A lower bound from overlapping impurity models for a 12-site piece of the triangular lattice in the Hubbard model

The sites, with one orbital each, lie on a triangular grid:

           1
 2   3   4   5   6
   7       8   9  10
            11  12

The 20 nearest-neighbour bonds are 2–3–4–5–6, 8–9–10, 11–12, 1–4, 1–5, 2–7, 3–7, 4–8, 5–8, 5–9, 6–9, 6–10, 8–11, 9–11, 9–12 and 10–12. The Hamiltonian is H = −t Σ hᵢⱼ + U Σ nᵢ↑nᵢ↓, where hᵢⱼ = Σσ (c†ᵢσ cⱼσ + h.c.) hops along a bond. Here t = −1 and U = 3, so energies are in units of |t|.

We bound E₀, the lowest energy of this finite lattice model with 12 electrons, by writing H as small impurity models plus free electrons.

Bounds are rounded outwards (lower ones down, upper ones up). Gaps and their percentages come from the printed numbers.

The one-electron levels are −2.150, −2.018, −1.555, −1.234, −1 (twice), −0.365, 0.209, 1.038, 1.797, 2.373 and 3.905, so 12 free electrons close a shell below a gap of 0.635. The best determinant found, which breaks spin symmetry with |n↑ − n↓| up to 0.75, gives −8.982 and a Lanczos vector of spin 0 over 853,776 determinants gives E₀ ≤ −10.314. The difference, 1.332, serves as the correlation energy.

Let P be the spin-summed density matrix of free electrons at a temperature τ. For τ = 0.7, the best of seven tried for single sites, the chemical potential is −0.31 and the occupations, each rounded from its full value, are 1.87, 1.84, 1.71, 1.58, 1.46 (×2), 1.04, 0.65, 0.26, 0.09, 0.04 and under 0.01. In P, site i is tied to just one other orbital, its bath fᵢ ∝ Σ Pᵢⱼcⱼ over j ≠ i. Since 3n↑n↓ = 1.5(n − 1)² + 1.5(n − 1), we take from H, for each site, the two-orbital piece 1.5(nᵢ − 1)² − vΣσ(c†ᵢσfᵢσ + h.c.) + a(nᵢ − 1) + b(Σσ f†ᵢσfᵢσ − 1), with fᵢ normalized. What remains has no interaction, and the lowest energies of all the parts add up to a lower bound, although the fᵢ overlap. A piece's lowest energy is taken over all electron numbers. Below, fᵢ is row i of 100P, rounded and without its smallest entries, for the first of the equivalent sites; v, a and b are tuned; and the slack is the piece's mean in the symmetry-averaged trial state less its bound.

sites | fᵢ ∝ | v | a | b | energy ≥ | slack
1 | −41c₄ − 39c₅ + 11c₈ + 8c₉ + 6c₁₁ + 5c₆ + 4c₃ − 4c₁₂ + 3c₂ + 3c₇ + 2c₁₀ | 0.42 | 0.61 | 0.25 | −0.3881 | 0.113
2, 7 | −47c₇ − 43c₃ + 5c₄ + 3c₁ + 2c₅ + 2c₈ − 2c₉ | 0.52 | 0.42 | 0.37 | −0.5373 | 0.097
3 | −43c₂ − 43c₇ − 41c₄ + 6c₅ + 4c₁ + 4c₉ − 3c₁₀ + 2c₈ + 2c₁₁ − 2c₁₂ | 0.65 | 0.5 | 0.51 | −0.7513 | 0.120
4 | −41c₁ − 41c₃ − 34c₈ − 33c₅ + 9c₆ + 9c₉ + 5c₂ + 5c₇ + 5c₁₁ + 2c₁₀ + 2c₁₂ | 0.66 | 0.51 | 0.52 | −0.7683 | 0.107
5 | −39c₁ − 39c₆ − 33c₄ − 31c₈ − 29c₉ + 14c₁₂ + 10c₁₁ + 7c₁₀ + 6c₃ + 2c₂ + 2c₇ | 0.67 | 0.3 | 0.57 | −0.7951 | 0.109
6 | −41c₁₀ − 39c₅ − 35c₉ + 17c₁₁ + 12c₁₂ + 11c₈ + 9c₄ + 5c₁ | 0.54 | 0.39 | 0.33 | −0.5653 | 0.131
8 | −41c₁₁ − 34c₄ − 31c₅ − 31c₉ + 15c₁₀ + 11c₁ + 11c₆ + 9c₁₂ + 2c₂ + 2c₃ + 2c₇ | 0.53 | 0.35 | 0.38 | −0.5486 | 0.158
9 | −35c₆ − 34c₁₁ − 32c₁₀ − 32c₁₂ − 31c₈ − 29c₅ + 9c₄ + 8c₁ + 4c₃ − 2c₂ − 2c₇ | 0.87 | 0.08 | 0.84 | −1.2117 | 0.104
10 | −41c₆ − 41c₁₂ − 32c₉ + 15c₈ + 12c₁₁ + 7c₅ − 3c₃ + 2c₁ + 2c₄ | 0.56 | 0.45 | 0.41 | −0.6001 | 0.128
11 | −41c₈ − 41c₁₂ − 34c₉ + 17c₆ + 12c₁₀ + 10c₅ + 6c₁ + 5c₄ + 2c₃ | 0.55 | 0.4 | 0.35 | −0.5817 | 0.126
12 | −41c₁₀ − 41c₁₁ − 32c₉ + 14c₅ + 12c₆ + 9c₈ − 4c₁ − 2c₃ + 2c₄ | 0.54 | 0.46 | 0.39 | −0.5711 | 0.107

The 12 pieces add up to at least −7.8559. H's one-body matrix less theirs has eigenvalues e = −1.803, −1.599, −1.134, −0.948, −0.856, −0.855, −0.852, −0.851, −0.828, −0.731, −0.478 and 0.755, and the remainder is Σ e(n − 1) over those orbitals. With 12 electrons Σ e(n − 1) is at least −4.211, so E₀ ≥ −4.211 − 7.8559 = −12.0669. The 12 pieces' slacks add up to 1.397, which is 80% of the 1.7529 between this and the upper bound. The pieces take so much hopping that the gap at the Fermi level shrinks from 0.635 to almost nothing in the remainder.

With P unrounded, τ sets how far the baths reach. A piece can also be a bond with its baths (orthogonalized to it and each other), any one-body terms and tuned shares of U. Each bound is found and verified in about 0.3 s for sites and 3.0 s for bonds, and gaps are shares of the correlation energy.

τ | neighbours' share of Σ Pᵢⱼ², i ≠ j | E₀ ≥ from 12 sites | gap | E₀ ≥ from 20 bonds | gap
0.1 | 77% | −13.191 | 216% | −11.382 | 80%
0.2 | 81% | −12.749 | 183% | −11.337 | 77%
0.3 | 85% | −12.432 | 159% | −11.293 | 73%
0.5 | 90% | −12.164 | 139% | −11.240 | 70%
0.7 | 93% | −12.005 | 127% | −11.230 | 69%
1 | 97% | −12.031 | 129% | −11.253 | 70%
2 | 99% | −12.105 | 134% | −11.359 | 78%

Without baths, the bounds and gaps are −17.293 (524%) for sites, −16.019 (428%) for bonds and −13.314 (225%) for triples. At best, −11.230 ≤ E₀ ≤ −10.314. At other U, the best of those temperatures give:

U | best determinant | E₀ ≤ | τ | E₀ ≥ from sites | gap | τ | E₀ ≥ from bonds | gap
0.5 | −16.3655 | −16.4089 | 0.1 | −16.5185 | 253% | 0.1 | −16.4488 | 92%
1 | −14.824 | −14.999 | 0.2 | −15.418 | 239% | 0.1 | −15.147 | 85%
2 | −11.771 | −12.467 | 0.7 | −13.506 | 149% | 0.3 | −12.988 | 75%
4 | −6.852 | −8.534 | 1 | −10.813 | 135% | 1 | −9.802 | 75%
8 | −3.683 | −4.726 | 2 | −7.619 | 277% | 2 | −6.156 | 137%